Raising a lower bound a few operators at a time: one C=C bond and one C–H σ bond of maleimide with its C4–H9 bond stretched to 1.75 Å

Maleimide (C₄H₃NO₂, SMILES O=C1C=CC(=O)N1, with its heavy atoms numbered from the left), with its C4–H9 bond stretched from 1.07 to 1.75 Å. Bond lengths in Å: C3–C4 1.33. We keep 6 electrons in 6 atom-centred combinations of RHF/6-31G orbitals, and freeze the other 44. They are 1 = sp(C3→C4), 2 = sp(C4→C3), 3 = sp(C4→H9), 4 = s(H9), 5 = p(C3), 6 = p(C4).

Let a_p and b_p remove an up and a down electron from orbital p, and E_pq = a_p†a_q + b_p†b_q. Then H = Σ h_pq E_pq + ½ Σ (pq|rs) (E_pq E_rs − δ_qr E_ps) is defined by these rounded integrals, with h_pq = h_qp and (pq|rs) = (qp|rs) = (rs|pq). Any others are set to zero. That can drop small repulsion integrals, apart from their mean field, which we add to h. With that and the rounding, this H is only a model of the active space. Energies are in millihartree.
h11 = −2585, h22 = −2856, h33 = −2661, h44 = −1778, h55 = −2212, h66 = −2546, h12 = −660, h13 = 37, h14 = −19, h23 = −90, h24 = −20, h34 = −113, h56 = −106
(11|11) = 840, (11|22) = 552, (11|33) = 376, (11|44) = 212, (11|55) = 613, (11|66) = 403, (22|22) = 849, (22|33) = 601, (22|44) = 275, (22|55) = 402, (22|66) = 619, (33|33) = 711, (33|44) = 362, (33|55) = 297, (33|66) = 564, (44|44) = 685, (44|55) = 185, (44|66) = 279, (55|55) = 597, (55|66) = 328, (66|66) = 602
(12|12) = 15, (13|13) = 12, (15|15) = 71, (16|16) = 3, (23|23) = 53, (24|24) = 2, (25|25) = 3, (26|26) = 75, (34|34) = 9, (35|35) = 2, (36|36) = 58, (46|46) = 2, (56|56) = 6
(11|12) = 22, (11|13) = −55, (11|14) = −11, (11|24) = 11, (11|34) = −10, (11|56) = −14, (22|12) = 25, (22|13) = −7, (22|14) = −5, (22|23) = 4, (22|24) = 16, (22|34) = −26, (22|56) = −13, (33|12) = −5, (33|13) = 32, (33|23) = 18, (33|24) = 2, (33|34) = −12, (33|56) = −20, (44|13) = 17, (44|23) = 9, (44|24) = −8, (44|34) = −7, (44|56) = −5, (55|13) = −36, (55|14) = −7, (55|23) = 2, (55|24) = 7, (55|34) = −6, (55|56) = −16, (66|12) = 4, (66|13) = 12, (66|14) = −3, (66|23) = 2, (66|24) = 9, (66|34) = −16, (66|56) = −16
(12|13) = −5, (12|23) = 2, (12|56) = 5, (13|23) = −2, (15|16) = 5, (15|25) = 4, (15|26) = 23, (15|35) = −8, (15|36) = 7, (15|45) = −2, (16|25) = 2, (16|26) = 5, (16|36) = 5, (23|24) = −6, (25|26) = 5, (26|35) = −5, (26|36) = 32, (26|46) = 2, (35|36) = −6

E₀ is the lowest energy of this finite-basis H for 6 electrons with total spin 0. ⟨H⟩ is linear in the moments γ_pq = ⟨E_pq⟩ and Γ(pq|rs) = ⟨E_pq E_rs⟩ − δ_qr γ_ps, the spin-free one- and two-electron reduced density matrices (RDMs). As H is real, we can take the state to be real, with γ_pq = γ_qp and Γ(pq|rs) = Γ(rs|pq) = Γ(qp|sr). Minimizing ⟨H⟩ over all values of the moments that meet a chosen set of necessary conditions is a semidefinite program, and gives a lower bound (the variational 2-RDM method, or bootstrap).

Our operators are the excitations E_pq, the triplet excitations M_pq = √6 b_p†a_q, the singlet pairs S_pq = b_q a_p + b_p a_q, the triplet pairs T_pq = √6 a_q a_p, the hole pairs S† and T†, and c_p = √2 a_p and c†. The square roots only clear fractions. Averaging a state over all directions of its spin leaves γ and Γ unchanged, so we always do so, for trial states too. Then γ and Γ determine the averages of our operators' products. Normal ordering gives
⟨E_pq†E_rs⟩ = δ_pr γ_qs + Γ(qp|rs)
⟨M_pq†M_rs⟩ = 3δ_pr γ_qs − Γ(qp|rs) − 2Γ(qs|rp)
⟨S_pq†S_rs⟩ = Γ(pr|qs) + Γ(ps|qr)
⟨T_pq†T_rs⟩ = Γ(pr|qs) − Γ(ps|qr)
For holes, add 2δ_pq w_rs + 2δ_rs w_pq − δ_ps w_rq − δ_rq w_ps to each Γ(pq|rs), where w = δ − γ.

The N-representability conditions that we impose are:
- Sum rules, two for the number of electrons and one for the total spin: Σ γ_pp = 6, Σ_r Γ(pq|rr) = 5γ_pq and Σ_r Γ(pr|rq) = −γ_pq.
- Box bounds: 0 ≤ γ_pp ≤ 2, 0 ≤ Γ(pp|qq) ≤ 4, and any other γ is within ±1 and Γ within ±2.
- ⟨A†A⟩ ≥ 0 for each single operator A above.
- The square O†O has ⟨O†O⟩ ≥ 0 for every real combination O of the operators in a chosen basis, so that their moment matrix ⟨A†B⟩ is positive semidefinite. It has a block for each type of operator, and the constant 1 counts as type E. Complete blocks give the P (S, T), Q (S†, T†) and G (E, M) conditions.

This H is small enough to diagonalize, so we do that first. To make a trial state, we take the main kets of the exact lowest state, and optimize and round their amplitudes. This trial state, which we don't normalize, gives an upper bound. In its kets, pq creates the singlet pair a_p†b_q† + a_q†b_p†, and pp creates a_p†b_p†.
ψ = 50|12 34 56⟩ + 43|22 34 56⟩ + 42|11 34 56⟩ + 35|11 34 66⟩ + 35|12 33 56⟩ + 35|22 34 55⟩ + 32|12 34 55⟩ + 32|12 34 66⟩ + 31|11 33 56⟩ + 28|22 33 55⟩ + 28|22 33 56⟩ + 27|12 33 55⟩ + 26|12 44 56⟩ + 24|11 33 66⟩ + 24|22 44 56⟩ + 23|11 34 55⟩ + 23|22 34 66⟩ + 21|11 33 55⟩ + 21|12 33 66⟩ + 20|11 44 56⟩ + 20|11 44 66⟩ + 20|12 44 66⟩ + 18|22 44 55⟩ + 16|22 44 66⟩ + 15|12 44 55⟩ + 15|22 33 66⟩ + 10|11 44 55⟩ + 5|12 36 45⟩ + 4|11 36 45⟩ + 4|22 36 45⟩ + 3|15 26 34⟩ − 2|11 22 34⟩ + 2|11 24 66⟩ − 2|14 22 66⟩ − 2|14 33 55⟩ + 2|15 26 33⟩ + 2|15 26 44⟩ + 2|16 33 45⟩ − 2|24 33 55⟩ − 2|34 55 66⟩ − |11 23 55⟩ − |12 55 66⟩ − |14 22 56⟩ + |14 23 56⟩ + |26 33 45⟩
Its energy is U ≈ −10319.012, and its correlation energy, counted from the determinant of its most occupied natural orbitals, is 89. The orbitals hold 0.99, 1.01, 1.09, 0.91, 1.01 and 0.99 electrons. By the gap we mean U minus the lower bound, and by a gain or loss a rise or fall of the lower bound. We also solve with complete blocks beforehand, and use that bound and E₀ to judge our progress and decide when to stop.

We start with the operators that act only within orbitals {1, 2, 3, 4}:
Block E: 1, E11, E12, E13, E14, E21, E22, E23, E24, E31, E32, E33, E34, E41, E42, E43, E44
Block M: M11, M12, M13, M14, M21, M22, M23, M24, M31, M32, M33, M34, M41, M42, M43, M44
Block S: S11, S12, S13, S14, S22, S23, S24, S33, S34, S44
Block S†: S11†, S12†, S13†, S14†, S22†, S23†, S24†, S33†, S34†, S44†
Block T: T12, T13, T14, T23, T24, T34
Block T†: T12†, T13†, T14†, T23†, T24†, T34†
Block c: all but c5 and c6
Block c†: all but c5† and c6†
The bound is then −12561.

At each step we look for single operators or small groups that would rule out the current minimizer, and shortlist them, mainly by cheap estimates that use ψ. We try each candidate by solving again, and keep the one that raises the bound most per operator. Those that we show or work through are picked afterwards: the winner, and a sample that favours large gains and violations. Choices are made before rounding, and ties or very near ties are broken arbitrarily. Gains, losses and computed bounds follow from the rounded gaps, so a very small gain or loss shows as zero. Moments, matrix entries, weights and other diagnostics are each rounded from unrounded values, so they can disagree in the last digits, or show as zero when small. Numbers are computed in floating point unless they are called proved. Proved bounds are rounded outwards, and the windows between them come from the printed numbers, as do percentages. By the minimizer we mean the optimal moments, taken near their analytic centre if they aren't unique.

In tables, O combines the new operators, and perhaps some already in the basis, so that its square has a negative average at the minimizer.

Steps 1 to 7, showing only what we keep:
step | gap | add | O | ⟨O†O⟩ | in ψ | gain
1 | 2242 | E55 | E55 − 0.7 E24 − 0.6 E13 − 0.6 E14 | −6.4 | 1.5 | 652
2 | 1590 | S66† | S66† + 0.7 S13† + 0.7 S23† | −11 | 0.7 | 443
3 | 1147 | M55 | M55 + 0.8 M23 + 0.6 M13 + 0.6 M14 | −13 | 2.2 | 261
4 | 886 | S55† | S55† + 0.7 S12† + 0.7 S22† | −11 | 0.7 | 215
5 | 671 | M56 | M56 − 0.7 M12 − 0.7 M21 | −17 | 1.1 | 171
6 | 500 | E56 | E56 + 0.8 E21 − 0.8 E22 + 0.7 E32 | −7.1 | 1.7 | 177
7 | 323 | S56† | S56† + 0.8 S11† + 0.8 S12† | −12 | 1.4 | 88

The dual solution is a certificate: it writes ⟨H⟩ as the bound plus nonnegative terms, such as weighted squares. A term's slack is its value in ψ, so the slacks add up to the gap and show where the bound, or ψ, falls short. In a tight certificate, an operator's square can therefore have a large weight only if the operator nearly annihilates ψ. A certificate's split into squares isn't unique, so squares that we quote in different places can come from different splits.

Step 8. The gap is 235.1. We try 13 candidates, and show 8.
Slack in each block or other part of the certificate, leaving out any that rounds to zero: box bounds 133, E 17, M 29, S 1, S† 55.
Terms with most slack, taking at most one from each block: 42(2 + Γ(15|26)) has 84; the square of S66† + 0.94 S33† + 0.81 S22† + 0.81 S23† + … with weight 11 has 51.
(a) The minimizer has Γ(15|36) = −2 (0.00 in ψ; coefficient 14 in ⟨H⟩, counting every term with this moment), Γ(16|35) = 1.76 (0.00 in ψ; coefficient 0 in ⟨H⟩), Γ(11|33) = 1.03, Γ(13|31) = −0.48, Γ(55|66) = 0.62 and Γ(56|65) = 0.62. For O = T56 + 0.8 T13,
⟨O†O⟩ = [Γ(55|66) − Γ(56|65)] + 0.64[Γ(11|33) − Γ(13|31)] + 1.6[Γ(15|36) − Γ(16|35)] = 0.00 + 0.97 − 6.02 = −5.05, against 1.1 in ψ.
Adding T56 would constrain Γ(15|26), Γ(15|36) and Γ(26|35), whose box-bound terms have slack 84 + 28 + 20 = 132. It gains 105.8.
(b) The minimizer has Γ(15|26) = −2 (0.01 in ψ; coefficient 46 in ⟨H⟩), Γ(16|26) = 0.37 (0.00 in ψ; coefficient 10 in ⟨H⟩), Γ(11|22) = 0.55, Γ(12|21) = 0.54, Γ(16|25) = 1.05, Γ(56|66) = 0.46 and Γ(66|66) = 0.39. For O = S66 − 0.9 S12 − 0.9 S56,
⟨O†O⟩ = 2Γ(66|66) + 0.81[Γ(11|22) + Γ(12|21)] + 0.81[Γ(55|66) + Γ(56|65)] − 3.6Γ(16|26) − 3.6Γ(56|66) + 1.62[Γ(15|26) + Γ(16|25)] = 0.78 + 0.88 + 1.00 − 1.33 − 1.66 − 1.54 = −1.87, against 1.0 in ψ.
Adding S56 and S66 would constrain Γ(15|26), Γ(15|36) and Γ(26|35), whose box-bound terms have slack 84 + 28 + 20 = 132. They gain 42.2, and separately they gain 30.5 and 32.3.
(c) The minimizer has Γ(26|35) = 2 (0.00 in ψ; coefficient −10 in ⟨H⟩) and Γ(15|36) = −2 (0.00 in ψ; coefficient 14 in ⟨H⟩). For A = T56†, B = T13† and C = T23†,
⟨A†A⟩ = 6 − 3γ55 − 3γ66 + Γ(55|66) − Γ(56|65) = 0.01
⟨A†B⟩ = Γ(15|36) − Γ(16|35) = −3.76, ⟨B†B⟩ = 6 − 3γ11 − 3γ33 + Γ(11|33) − Γ(13|31) = 1.37
⟨A†C⟩ = Γ(25|36) − Γ(26|35) = −3.75, ⟨B†C⟩ = −3γ12 + Γ(12|33) − Γ(13|32) = −1.36, ⟨C†C⟩ = 6 − 3γ22 − 3γ33 + Γ(22|33) − Γ(23|32) = 1.44
So O = A + 0.7B + 0.7C has ⟨O†O⟩ = −10, against less than 0.1 in ψ.
Adding T56† would constrain Γ(15|26), Γ(15|36) and Γ(26|35), whose box-bound terms have slack 84 + 28 + 20 = 132. It gains 106.9.
Gains from other candidates: E15 and E62 → 65.5; E26 and E51 → 65.9; E65 → 10.8; S55 → 29.7; S56 → 30.5.
We keep T56†, which puts a triplet pair into p(C3) and p(C4). The new certificate has T56† in the square of T12† + 0.96 T56† + 0.33 T13† + 0.24 T23†, with weight 11, and its cross terms with T56† supply 21 of the coefficient 46 of Γ(15|26) in ⟨H⟩.

If a square averages to −v at the minimizer, forcing it up to zero should raise the bound by about kv²/2, where k is its stiffness. A new operator often gains more than that, since it allows other squares too. One extra solve gives the stiffness of every square: 1/k = gᵀ(∇²Φ)⁻¹g, where g is the gradient of that average with respect to the independent moments, and Φ = −μ Σ log det is the interior-point solver's barrier, summed over the blocks and scalar inequalities, at the central path's point with μ = gap/200. These estimates can be a poor guide, so we leave them out at steps where box bounds account for much of the gap.

Step 9. The gap is 128.2. We try 12 candidates, and show 9.
Slack by part: E 18, M 29, S 1, S† 80.
(a) The minimizer has Γ(25|62) = −0.19 (−0.47 in ψ; coefficient 10 in ⟨H⟩) and Γ(15|62) = −0.70 (−0.48 in ψ; coefficient 46 in ⟨H⟩). For A = M65, B = M21, C = M22 and D = M55,
⟨A†A⟩ = 3γ55 − 2Γ(55|66) − Γ(56|65) = 1.07
⟨A†B⟩ = −Γ(12|65) − 2Γ(15|62) = 0.32, ⟨B†B⟩ = 3γ11 − 2Γ(11|22) − Γ(12|21) = 1.31
⟨A†C⟩ = −Γ(22|56) − 2Γ(25|62) = −0.53, ⟨B†C⟩ = 3γ12 − 3Γ(12|22) = 1.43, ⟨C†C⟩ = 3γ22 − 3Γ(22|22) = 1.68
⟨A†D⟩ = −3Γ(55|56) = −1.43, ⟨B†D⟩ = −Γ(12|55) − 2Γ(15|52) = 0.04, ⟨C†D⟩ = −Γ(22|55) − 2Γ(25|52) = −0.30, ⟨D†D⟩ = 3γ55 − 3Γ(55|55) = 1.94
So O = A − 0.8B + 0.8C + 0.7D has ⟨O†O⟩ = −1.6, against 0.08 in ψ.
Adding M65 would give the enlarged matrix the lowest eigenvalue −1.2, whose eigenvector's square has stiffness 26, which suggests a gain of 19. It gains 24.1.
(b) The minimizer has Γ(15|16) = 0.47 (0.00 in ψ; coefficient 10 in ⟨H⟩), Γ(15|26) = −0.54 (0.01 in ψ; coefficient 46 in ⟨H⟩), Γ(16|25) = −0.53 (0.01 in ψ; coefficient 4 in ⟨H⟩), Γ(11|11) = 0.44, Γ(11|12) = 0.48, Γ(11|22) = 0.55, Γ(12|21) = 0.55, Γ(55|66) = 0.63 and Γ(56|65) = 0.63. For O = S11 − S12 − 0.9 S56,
⟨O†O⟩ = 2Γ(11|11) + [Γ(11|22) + Γ(12|21)] + 0.81[Γ(55|66) + Γ(56|65)] − 4Γ(11|12) − 3.6Γ(15|16) + 1.8[Γ(15|26) + Γ(16|25)] = 0.88 + 1.10 + 1.02 − 1.92 − 1.69 − 1.93 = −2.54, against 1.1 in ψ.
Adding S56 would give eigenvalue −1.3 and stiffness 410, so we expect 346, except that a gain can't exceed the gap. It gains 54.3.
Gains from other candidates: E65 → 11.9; M15, M16 and M52 → 30.6; S55 → 43.6; S55 and S56 → 68.2; S55, S56 and S66 → 75.8; S66 → 48.2; T56 → 0.2.
We keep S56, which takes a singlet pair from p(C3) and p(C4). The new certificate has S56 in the square of S12 − 0.6 S22 − 0.57 S23 + 0.31 S56 + …, with weight 42, and its cross terms with S56 supply 26 of the coefficient 46 of Γ(15|26) in ⟨H⟩.

Step 10. The gap is 73.9. We try 13 candidates, and show 9.
Terms with most slack: the square of M21 − 0.91 M33 − 0.91 M22 − 0.53 M12 + … with weight 39 has 20; the square of E11 + 0.53 E44 − 0.38 E12 − 1.97 + … with weight 341 has 9; the square of S66† + 0.99 S56† + 0.66 S55† + 0.45 S33† + … with weight 44 has 9.
(a) The minimizer has Γ(25|62) = −0.10 (−0.47 in ψ; coefficient 10 in ⟨H⟩) and Γ(15|62) = −0.75 (−0.48 in ψ; coefficient 46 in ⟨H⟩). For A = M65, B = M21, C = M22 and D = M55,
⟨A†A⟩ = 3γ55 − 2Γ(55|66) − Γ(56|65) = 1.02
⟨A†B⟩ = −Γ(12|65) − 2Γ(15|62) = 0.38, ⟨B†B⟩ = 3γ11 − 2Γ(11|22) − Γ(12|21) = 1.29
⟨A†C⟩ = −Γ(22|56) − 2Γ(25|62) = −0.64, ⟨B†C⟩ = 3γ12 − 3Γ(12|22) = 1.42, ⟨C†C⟩ = 3γ22 − 3Γ(22|22) = 1.70
⟨A†D⟩ = −3Γ(55|56) = −1.39, ⟨B†D⟩ = −Γ(12|55) − 2Γ(15|52) = 0.03, ⟨C†D⟩ = −Γ(22|55) − 2Γ(25|52) = −0.34, ⟨D†D⟩ = 3γ55 − 3Γ(55|55) = 1.96
So O = A − 0.8B + 0.8C + 0.6D has ⟨O†O⟩ = −1.8, against 0.12 in ψ.
Adding M65 would give eigenvalue −1.4 and stiffness 23, so we expect 23. It gains 21.5.
(b) The minimizer has Γ(15|15) = −0.22 (−0.01 in ψ; coefficient 71 in ⟨H⟩), Γ(15|25) = 0.16 (0.00 in ψ; coefficient 8 in ⟨H⟩), Γ(11|11) = 0.44, Γ(11|12) = 0.47, Γ(11|22) = 0.56, Γ(12|21) = 0.55 and Γ(55|55) = 0.33. For O = S11 − 0.9 S12 + 0.8 S55,
⟨O†O⟩ = 2Γ(11|11) + 0.81[Γ(11|22) + Γ(12|21)] + 1.28Γ(55|55) − 3.6Γ(11|12) + 3.2Γ(15|15) − 2.88Γ(15|25) = 0.88 + 0.90 + 0.42 − 1.69 − 0.70 − 0.46 = −0.65, against 0.43 in ψ.
Adding S55 would give eigenvalue −0.67 and stiffness 64, so we expect 14. It gains 13.9.
Gains from other candidates: E25 and E26 → 8.1; E25, E26 and E36 → 12.6; E51 and E62 → 8.9; E65 → 11.7; M45 and M46 → 6.5; S45† and S46† → 6.3; T56 → 0.3.
We keep M65, which moves an electron from p(C3) to p(C4) and flips its spin. The operator M65 + M55 puts an electron into the bonding combination of p(C4) and p(C3), φ6 + φ5 (where φ_p is orbital p), which already holds 1.93 electrons. So its square averages to only 0.21 in ψ, against 1.0 for M65 alone. The new certificate has M65 in the square of M65 + 0.83 M55 + 0.82 M22 − 0.32 M21 + …, with weight 19, and its cross terms with M65 supply 24 of the coefficient 46 of Γ(15|62) in ⟨H⟩.

Step 11. The gap is 52.4. We try 12 candidates, and show 8.
Terms with most slack: the square of S66† + 0.93 S56† + 0.62 S55† + 0.45 S33† + … with weight 42 has 11; the square of E11 + 0.81 E44 − 0.38 E12 − 2.42 + … with weight 157 has 8.
(a) The minimizer has Γ(16|16) = −0.17 (−0.01 in ψ; coefficient 3 in ⟨H⟩) and Γ(16|26) = 0.14 (0.00 in ψ; coefficient 10 in ⟨H⟩). For A = S66, B = S11, C = S12 and D = S56,
⟨A†A⟩ = 2Γ(66|66) = 0.68
⟨A†B⟩ = 2Γ(16|16) = −0.35, ⟨B†B⟩ = 2Γ(11|11) = 0.89
⟨A†C⟩ = 2Γ(16|26) = 0.27, ⟨B†C⟩ = 2Γ(11|12) = 0.97, ⟨C†C⟩ = Γ(11|22) + Γ(12|21) = 1.11
⟨A†D⟩ = 2Γ(56|66) = 0.91, ⟨B†D⟩ = 2Γ(15|16) = 0.20, ⟨C†D⟩ = Γ(15|26) + Γ(16|25) = −0.04, ⟨D†D⟩ = Γ(55|66) + Γ(56|65) = 1.30
So O = A + 0.9B − 0.8C − 0.6D has ⟨O†O⟩ = −1.2, against 0.04 in ψ.
Adding S66 would give eigenvalue −0.64 and stiffness 110, so we expect 23. It gains 18.1.
(b) The minimizer has Γ(33|56) = 1.24 (1.02 in ψ; coefficient −40 in ⟨H⟩), Γ(35|63) = −0.62 (−0.51 in ψ; coefficient −12 in ⟨H⟩), Γ(33|55) = 1.18, Γ(33|66) = 0.97, Γ(35|53) = −0.38 and Γ(36|63) = −0.70. For O = T35 − T36,
⟨O†O⟩ = [Γ(33|55) − Γ(35|53)] + [Γ(33|66) − Γ(36|63)] − 2[Γ(33|56) − Γ(35|63)] = 1.56 + 1.67 − 3.72 = −0.49, against 0.21 in ψ.
Adding T35 and T36 would give eigenvalue −0.25 and stiffness 88, so we expect 2.8. They gain 2.1, though neither helps alone.
Gains from other candidates: E15, E26 and E51 → 3.5; E15, E51 and E62 → 3.3; E65 → 10.0; M45 and M46 → 2.3; S55 → 14.5; T56 → 0.3.
We keep S66, which takes a singlet pair from p(C4). The operator S66 − S56 takes an electron from the antibonding combination of p(C4) and p(C3), φ6 − φ5, which holds only 0.07 electrons. So its square averages to only 0.13 in ψ, against 0.67 for S66 alone. The new certificate has S66 in the square of S66 − 0.82 S12 − 0.66 S56 + 0.63 S23 + …, with weight 12, and its cross terms with S66 supply all of the coefficient −32 of Γ(56|66) in ⟨H⟩.

Step 12. The gap is 34.3. We try 12 candidates.
Terms with most slack: the square of E44 + 0.93 E11 + 0.75 E56 − 2.24 + … with weight 39 has 7; the square of S55† − 0.48 S66† + 0.35 S56† + 0.25 S11† + … with weight 69 has 6.
The off-diagonal moments that lower the minimizer's energy most, relative to ψ, are Γ(33|56) = 1.24 (1.02 in ψ; coefficient −40 in ⟨H⟩), Γ(15|15) = −0.13 (−0.01 in ψ; coefficient 71 in ⟨H⟩) and Γ(26|62) = −0.60 (−0.51 in ψ; coefficient 75 in ⟨H⟩).
As a check, we then solve for each operator not yet in block E, with these gains: E15 → 0.0; E16 → 0.0; E25 → 0.0; E26 → 0.0; E35 → 0.0; E36 → 0.0; E45 → 0.0; E46 → 0.0; E51 → 0.0; E52 → 0.0; E53 → 0.0; E54 → 0.0; E61 → 0.0; E62 → 0.0; E63 → 0.0; E64 → 0.0; E65 → 9.4; E66 → 0.0.
And for each not yet in block S: S15 → 0.0; S16 → 0.0; S25 → 0.0; S26 → 0.0; S35 → 0.0; S36 → 0.0; S45 → 0.0; S46 → 0.0; S55 → 3.0.
And for each not yet in block T: T15 → 0.0; T16 → 0.0; T25 → 0.0; T26 → 0.0; T35 → 0.0; T36 → 0.0; T45 → 0.0; T46 → 0.0; T56 → 0.1.
The best of these is also the best of our candidates. We keep E65, which moves an electron from p(C3) to p(C4).

Step 13. The gap is 24.89. We try 12 candidates, and show 8.
Slack by part: single operators 0.4, E 5.2, M 9.4, S 1.2, S† 8.1, T 0.1, T† 0.5.
Terms with most slack: the square of S55† − 0.46 S66† + 0.34 S56† + 0.26 S11† + … with weight 66 has 6; the square of M55 + 0.95 M22 + 0.8 M33 + 0.71 M65 + … with weight 55 has 3.9.
(a) The minimizer has Γ(26|45) = 0.07 (0.00 in ψ; coefficient 0 in ⟨H⟩) and Γ(15|46) = 0.04 (0.00 in ψ; coefficient 0 in ⟨H⟩). For A = T56, B = T14 and C = T24,
⟨A†A⟩ = Γ(55|66) − Γ(56|65) = 0
⟨A†B⟩ = Γ(15|46) − Γ(16|45) = 0.07, ⟨B†B⟩ = Γ(11|44) − Γ(14|41) = 1.39
⟨A†C⟩ = Γ(25|46) − Γ(26|45) = −0.07, ⟨B†C⟩ = Γ(12|44) − Γ(14|42) = 1.34, ⟨C†C⟩ = Γ(22|44) − Γ(24|42) = 1.36
So O = A − 0.6B + 0.6C has ⟨O†O⟩ = −0.14, against 0.026 in ψ.
Adding T56 would give eigenvalue −0.13 and stiffness 5.7, so we expect 0.05. It gains 0.07.
(b) The minimizer has Γ(15|15) = −0.14 (−0.01 in ψ; coefficient 71 in ⟨H⟩) and Γ(15|25) = 0.10 (0.00 in ψ; coefficient 8 in ⟨H⟩). For A = S55, B = S11, C = S12 and D = S56,
⟨A†A⟩ = 2Γ(55|55) = 0.70
⟨A†B⟩ = 2Γ(15|15) = −0.28, ⟨B†B⟩ = 2Γ(11|11) = 0.88
⟨A†C⟩ = 2Γ(15|25) = 0.20, ⟨B†C⟩ = 2Γ(11|12) = 0.97, ⟨C†C⟩ = Γ(11|22) + Γ(12|21) = 1.10
⟨A†D⟩ = 2Γ(55|56) = 0.93, ⟨B†D⟩ = 2Γ(15|16) = 0.08, ⟨C†D⟩ = Γ(15|26) + Γ(16|25) = 0.06, ⟨D†D⟩ = Γ(55|66) + Γ(56|65) = 1.30
So O = A + 0.9B − 0.8C − 0.6D has ⟨O†O⟩ = −0.78, against 0.037 in ψ.
Adding S55 would give eigenvalue −0.34 and stiffness 72, so we expect 4.2. It gains 3.97.
Gains from other candidates: E15 and E26 → 0.61; E15, E26 and E51 → 0.87; E36 and E45 → 0.23; M25, M51 and M52 → 2.41; S16† and S26† → 0.62; S16†, S26† and S36† → 1.79.
We keep S55, which takes a singlet pair from p(C3). The operator S55 − S56 takes an electron from the antibonding combination of p(C3) and p(C4), φ5 − φ6, which holds only 0.07 electrons. So its square averages to only 0.12 in ψ, against 0.69 for S55 alone. The new certificate has S55 in the square of S55 + 0.68 S11 − 0.54 S56 − 0.5 S12 + …, with weight 12, and its cross terms with S55 supply −27 of the coefficient −32 of Γ(55|56) in ⟨H⟩.

Step 14. The gap is 20.92. We try 12 candidates, and show 5.
Off the diagonal, the energy is lowered most by Γ(15|51) = −0.61 (−0.51 in ψ; coefficient 71 in ⟨H⟩), Γ(26|62) = −0.60 (−0.51 in ψ; coefficient 75 in ⟨H⟩) and Γ(36|63) = −0.67 (−0.60 in ψ; coefficient 58 in ⟨H⟩).
Gains from some candidates: E15 and E26 → 0.62; E54 and E63 → 0.26; S16 and S26 → 1.20; S16†, S26† and S36† → 1.93; T56 → 0.05.
A larger group can help where its members can't. So when progress is slow, we may also add many of a block's operators at once, and repeatedly drop those that the certificate needs least. Of the groups along the way that are small enough for one step (never over 14) and keep over 15% of the gain that the pruning starts with, we take the one that gains most per operator. Blocks that are hardly violated or lack fewer than four operators are left out. A dash means that the operators added gain too little to be worth pruning, or that pruning left no such group.
block | lowest eigenvalue if complete | missing operators | gain from all | group left by pruning | its gain | per operator
E | −0.14 | 17 | 12.03 | E15, E16, E25, E26, E35, E36, E45, E46, E51, E52, E61, E62, E63, E66 | 11.14 | 0.80
M | −0.12 | 17 | 2.18 | M15, M16, M25, M26, M35, M45, M51, M52, M53, M54, M61, M62, M64, M66 | 1.96 | 0.14
S | −0.044 | 8 | 4.34 | S16, S26 | 1.20 | 0.60
S† | −0.049 | 8 | 4.63 | S15†, S16†, S25†, S26†, S36† | 3.17 | 0.63
T | −0.10 | 9 | 0.40 | – | – | –
T† | −0.11 | 8 | 0.48 | – | – | –
We keep E15, E16, E25, E26, E35, E36, E45, E46, E51, E52, E61, E62, E63 and E66.

Step 15. The gap is 9.78. We try 12 candidates, and show 5.
(a) The minimizer has Γ(16|25) = 0.030 (0.012 in ψ; coefficient 4 in ⟨H⟩). For A = T12 and B = T56,
⟨A†A⟩ = Γ(11|22) − Γ(12|21) = 0.0031
⟨A†B⟩ = Γ(15|26) − Γ(16|25) = −0.0092, ⟨B†B⟩ = Γ(55|66) − Γ(56|65) = 0.014
So O = A + 0.6B has ⟨O†O⟩ = −0.0029, against 0.0058 in ψ.
Adding T56 would give eigenvalue −0.0034 and stiffness 25000, so we expect 0.14. It gains 0.21.
(b) The minimizer has Γ(36|45) = 0.06 (0.00 in ψ; coefficient 0 in ⟨H⟩) and Γ(36|63) = −0.631 (−0.597 in ψ; coefficient 58 in ⟨H⟩). For A = E36, B = E45, C = E63 and D = E53,
⟨A†A⟩ = γ66 + Γ(36|63) = 0.3591
⟨A†B⟩ = Γ(36|54) = −0.4038, ⟨B†B⟩ = γ55 + Γ(45|54) = 0.460
⟨A†C⟩ = Γ(36|36) = −0.0277, ⟨B†C⟩ = Γ(36|45) = 0.0575, ⟨C†C⟩ = γ33 + Γ(36|63) = 0.456
⟨A†D⟩ = Γ(35|36) = 0.011, ⟨B†D⟩ = Γ(35|45) = −0.006, ⟨C†D⟩ = Γ(35|63) = −0.507, ⟨D†D⟩ = γ33 + Γ(35|53) = 0.634
So O = A + 0.9B − 0.5C − 0.4D has ⟨O†O⟩ = −0.011, against 0.068 in ψ.
Adding E53 would give eigenvalue −0.0091 and stiffness 4100, so we expect 0.17. It gains 0.29.
Gains from other candidates: E53 and E64 → 0.60; E54 → 0.67; S15†, S25† and S26† → 0.40.
We keep E54, which moves an electron from s(H9) to p(C3). To see why E54 and E63 go together, note that E54|12 34 66⟩ = −E63|12 33 56⟩. These kets have amplitudes 32 and 35 in ψ, so they cancel in E54 + 0.91 E63. Its square averages to 0.053 in ψ, against 0.40 for E54 alone. The new certificate has E54 in the square of E51 + 0.96 E62 + 0.65 E36 − 0.56 E54 − 0.51 E63 + …, with weight 20, and its cross terms with E54 supply −23 of the coefficient −38 of γ14 in ⟨H⟩.

Step 16. The gap is 9.11. We try 19 candidates, and show 8.
Terms with most slack: the square of E26 + 0.72 E36 + 0.53 E62 + 0.46 E16 + … with weight 48 has 1.1; the square of M44 − 0.98 M22 + 0.71 M33 − 0.62 M11 + … with weight 17 has 0.8.
(a) The minimizer has Γ(16|25) = 0.030 (0.012 in ψ; coefficient 4 in ⟨H⟩). For A = T12 and B = T56,
⟨A†A⟩ = Γ(11|22) − Γ(12|21) = 0.0023
⟨A†B⟩ = Γ(15|26) − Γ(16|25) = −0.0086, ⟨B†B⟩ = Γ(55|66) − Γ(56|65) = 0.014
So O = A + 0.5B has ⟨O†O⟩ = −0.0028, against 0.0050 in ψ.
Adding T56 would give eigenvalue −0.0031 and stiffness 27000, so we expect 0.13. It gains 0.19.
(b) The minimizer has Γ(12|56) = 0.77 (0.83 in ψ; coefficient 10 in ⟨H⟩). For A = M15, B = M25 and C = M16,
⟨A†A⟩ = 3γ55 − 2Γ(11|55) − Γ(15|51) = 1.680
⟨A†B⟩ = −2Γ(12|55) − Γ(15|52) = −1.491, ⟨B†B⟩ = 3γ55 − 2Γ(22|55) − Γ(25|52) = 1.356
⟨A†C⟩ = 3γ56 − 2Γ(11|56) − Γ(15|61) = 1.397, ⟨B†C⟩ = −2Γ(12|56) − Γ(16|52) = −1.105, ⟨C†C⟩ = 3γ66 − 2Γ(11|66) − Γ(16|61) = 1.33
So O = A + 0.7B − 0.43C has ⟨O†O⟩ = −0.033, against 0.022 in ψ.
Adding M15, M16 and M25 would give eigenvalue −0.020 and stiffness 1400, so we expect 0.28. They gain 0.30, though none of them helps alone.
Gains from other candidates: E53 and E64 → 0.22; M16, M25 and M26 → 0.19; S15†, S16† and S26† → 0.30; S15†, S25† and S26† → 0.36; T15, T25 and T26 → 0.22; T15†, T16† and T26† → 0.25.
We keep T56, which takes a triplet pair from p(C3) and p(C4).

With 29 operators added, the bound is −10327.93 and the gap is 8.92. We stop here, because little is left to gain in this way.

To judge what completing one block would gain, we can add up kv²/2 over the negative eigenvectors that it would have at the last minimizer:
block | lowest eigenvalue | Σ kv²/2 | gain
E | −0.0054 | 0.06 | 0.18
M | −0.095 | 3.0 | 0.89
S | −0.042 | 1.2 | 0.83
S† | −0.047 | 1.9 | 0.92
T | −0.041 | 0.90 | 0.57
T† | −0.047 | 1.4 | 0.77
Completing every block, which gives all of P, Q and G, would leave a gap of 7.71. Adding the T1 and T2 conditions as well, ⟨O†O + OO†⟩ ≥ 0 for every cubic O, would leave 1.885.

To see which of the first 15 choices still matter, we take each out of the final basis in turn:
operators | gain when added | loss if removed now
E55 | 652 | 0.00
S66† | 443 | 1.07
M55 | 261 | 1.70
S55† | 215 | 0.34
M56 | 171 | 1.85
E56 | 177 | 5.92
S56† | 88 | 1.46
T56† | 106.9 | 0.24
S56 | 54.3 | 1.51
M65 | 21.5 | 2.04
S66 | 18.1 | 2.91
E65 | 9.4 | 8.56
S55 | 3.97 | 0.65
E15, E16, E25, E26, E35, E36, E45, E46, E51, E52, E61, E62, E63, E66 | 11.14 | 11.95
E54 | 0.67 | 0.65

The sum-of-squares certificate for the conditions that we chose, rounded to rational numbers and verified in exact arithmetic, proves E₀ ≥ −10327.93. These are some of its main squares:
weight | operator | slack
715 | E11 + 0.71 E55 + 0.54 E22 − 3.09 + … | 0.4
470 | E22 + 0.54 E66 + 0.42 E12 − 2.14 + … | 0.5
52 | S12 − 0.61 S22 − 0.53 S11 + 0.23 S56 + … | 0.1
49 | S12† + 0.6 S22† + 0.54 S11† + 0.24 S56† + … | 0.2
38 | M11 − 0.62 M12 + 0.55 M21 + 0.37 M55 + … | 0.3
27 | M22 − 0.67 M44 − 0.63 M21 − 0.58 M33 + … | 0.5
The sum E11 + E22 counts the electrons in sp(C3→C4) and sp(C4→C3) together, and that number fluctuates much less than its parts: its variance is 0.0019 in ψ, against 0.45 for E11 alone.

With the trial state, we have proved −10327.93 ≤ E₀ ≤ −10319.01, a window of 8.92, or 10% of ψ's correlation energy. Our earlier diagonalization gave E₀ ≈ −10320.70, so the lower bound is off by 7.23 and the upper by 1.69.